Josephson array at offset charge 1/2 on the plaquette square lattice: moment bootstrap

On the infinite plaquette square lattice (disjoint 2×2 plaquettes, joined by link bonds), each site has a phase θ and an integer charge n = −i∂/∂θ. A site has 2 plaquette bonds and 2 link bonds. With ν = n − 1/2 and θ_ij = θ_i − θ_j,
H = ½ Σ ν_i² − (1/8) Σ_plaquette cos θ_ij − (1/32) Σ_link cos θ_ij.
Bound the ground-state energy per site, e.

Bounds and proved ranges are rounded outwards (lower ends down, upper ends up). Gaps come from the rounded bounds.

A first lower bound is an uncertainty relation. Let C + iS = (1/8) Σ_plaquette exp i(θ − θ_j) + (1/32) Σ_link exp i(θ − θ_j) around a site, so that C² + S² ≤ 25/256. For A = ν − i(0.8)S, A†A ≥ 0 reads ν² ≥ 0.8C − 0.64S². A site's energy is at least ½ν² − ½C ≥ 0.32C² − 0.1C − 1/32, so e ≥ −5/128. Using instead ν² ≥ 1/4 and C ≤ 5/16 gives −1/32.

Trial states give the upper bounds 0.0795 from a mean-field product with ⟨n⟩ = 0.50 and |⟨exp iθ⟩| = 0.58; 0.0726 from a product of clusters of 4 sites.

The bootstrap works with the moments of a large periodic lattice's ground state, which stays a ground state when averaged over the space group, complex conjugation, the global phase and (θ, ν) → (−θ, −ν). Let 1 be a neighbour of site 0 across a plaquette bond and 2 be a neighbour across a link bond, with a prime for another such neighbour, and average over the choices. Products are Weyl-ordered. Then
e = ½⟨ν²⟩ − (1/8)⟨cos(θ₀ − θ₁)⟩ − (1/32)⟨cos(θ₀ − θ₂)⟩.
Minimizing this under constraints that the ground state obeys gives a lower bound. For any operators O, the matrix ⟨O†O′⟩ is positive (positivity), and ⟨[H, O]⟩ = 0 (stationarity). As no O can lower the energy, the matrix G(O, O′) = ½⟨O†[H, O′] + O′†[H, O]⟩ is positive too (stability). For example,
⟨[H, ν₀ exp i(θ₀ − θ₁)]⟩ = −1/16 − (1/16)⟨cos(θ₁ − θ₁′)⟩ − (1/32)⟨cos(θ₁ − θ₂)⟩ − ⟨ν₀ν₁ cos(θ₀ − θ₁)⟩ + ⟨ν₀² cos(θ₀ − θ₁)⟩ + (1/16)⟨cos(2θ₀ − 2θ₁)⟩ + (1/16)⟨cos(2θ₀ − θ₁ − θ₁′)⟩ + (1/32)⟨cos(2θ₀ − θ₁ − θ₂)⟩ = 0
⟨[H, ν₀ exp i(θ₀ − θ₂)]⟩ = −1/64 − (1/8)⟨cos(θ₁ − θ₂)⟩ − (1/64)⟨cos(θ₂ − θ₂′)⟩ − ⟨ν₀ν₂ cos(θ₀ − θ₂)⟩ + ⟨ν₀² cos(θ₀ − θ₂)⟩ + (1/64)⟨cos(2θ₀ − 2θ₂)⟩ + (1/8)⟨cos(2θ₀ − θ₁ − θ₂)⟩ + (1/64)⟨cos(2θ₀ − θ₂ − θ₂′)⟩ = 0
G(ν, ν) = (1/8)⟨cos(θ₀ − θ₁)⟩ + (1/32)⟨cos(θ₀ − θ₂)⟩
G(exp(iθ), exp(iθ)) = 1/2
G(ν exp(iθ), ν exp(iθ)) = 1/8 + (3/2)⟨ν²⟩ + (1/8)⟨cos(θ₀ − θ₁)⟩ + (1/32)⟨cos(θ₀ − θ₂)⟩
G(exp(iθ), ν exp(iθ)) = 1/4 + ⟨ν²⟩

The first rung is positivity for the operators 1, ν₀, and ν_j and exp ±iθ_0j for the 4 neighbours j of site 0. Later rungs add stationarity and stability, which grow with the moments in use, and these groups of operators (not counting any that the first rung has):
phases (25 operators): exp iθ within three steps
far (32 operators): ν and exp iθ_ij on bonds with an end within one step
two-step (28 operators): exp iθ_ik for two-step paths ijk that contain site 0
doubles (44 operators): exp 2iθ_ij on bonds at site 0, and exp ±i(θ_ji + θ_jk) for paths ijk that contain site 0
kicks (26 operators): exp iθ_i times 1, ν_i, ν_j or exp iθ_ij on the same bonds
currents (16 operators): ν_i exp ±iθ_ij there
integers: ⟨O†N(N − 1)O′⟩ is positive for phase factors O, as N = n₀ or n₀ + n_j is a whole number
Each dual certificate is checked in interval arithmetic. Its residual is controlled by a priori bounds from ⟨ν²⟩ ≤ 0.57, which holds because e is at most the energy of n = 0.

Each row keeps the earlier constraints. Where there was a choice, the first column shows the gap that each candidate would leave, and the best was taken. Gaps to 0.0726 are relative to the best trial state's gain over the state n = 0, which is 1/8 − 0.0726 = 0.0524.
gap if added | added | moments | largest matrix | e ≥ | gap | seconds (other candidates excluded)
– | first rung | 19 | 14 | −0.0280 | 192% | 0.01
phases 192%, far 187%, two-step 176%, doubles 171%, kicks 161%, currents 161%, integers 87%, stationarity 192%, stability 192% | integers | 106 | 14 | 0.0271 | 87% | 0.03
phases 87%, far 80%, two-step 74%, doubles 66%, kicks 34%, currents 34%, stationarity 86%, stability 87% | currents | 120 | 30 | 0.0548 | 34% | 0.03
phases 28%, far 27%, two-step 19%, doubles 30%, kicks 28%, stationarity 34%, stability 33% | two-step | 416 | 58 | 0.0624 | 19% | 0.2
phases 19%, far 19%, doubles 19%, kicks 19%, stationarity 19%, stability 19% | doubles | 752 | 102 | 0.0628 | 19% | 0.5
phases 19%, far 18%, kicks 19%, stationarity 19%, stability 19% | far | 1031 | 134 | 0.0632 | 18% | 1
phases 18%, kicks 18%, stationarity 17%, stability 17% | stationarity | 1031 | 134 | 0.0636 | 17% | 1
phases 17%, kicks 17%, stability 17% | stability | 1403 | 134 | 0.0638 | 17% | 4
phases 17%, kicks 17% | kicks | 1403 | 134 | 0.0638 | 17% | 5
– | phases | 1684 | 134 | 0.0642 | 16% | 5
The last rung has 161 stationarity equations. Its gap is 156% without integers, 18% without currents, 17% without two-step, 17% without kicks, 17% without phases, 17% without doubles and still 16% without any one of far, stationarity or stability.

Some optimal moments of the first and last rungs follow. They are uncertified, and quantities at an optimum use their unrounded values. Extremizing a moment on the last rung, with the energy held below the best trial state's, proves a range for it. A dash marks a first-rung moment that isn't in e, or a range that wasn't calculated.
moment | first rung | last rung | proved range
⟨ν²⟩ | 0.045 | 0.262 | 0.253 to 0.288
⟨cos(θ₀ − θ₁)⟩ | 0.33 | 0.45 | 0.34 to 0.48
⟨cos(θ₀ − θ₂)⟩ | 0.29 | 0.34 | 0.001 to 0.45
⟨ν₀ν₁⟩ | – | −0.083 | –
⟨cos(2θ₀ − 2θ₁)⟩ | – | 0.011 | –
At the last optimum, G(exp(iθ), ν exp(iθ))² ≤ G(exp(iθ), exp(iθ)) G(ν exp(iθ), ν exp(iθ)) reads 0.512² ≤ 0.500 × 0.584. In all, 0.0642 ≤ e ≤ 0.0726.

With integers, currents, two-step, doubles and far added, at other Josephson couplings:
factor | e ≥ | trial state's e | ⟨ν²⟩
1/4 | 0.1106 | 0.1133 | 0.2499 to 0.2597
1/2 | 0.0956 | 0.1006 | 0.249 to 0.274
2 | −0.011 | 0.007 | 0.25 to 0.40
4 | −0.182 | −0.153 | 0.27 to 0.57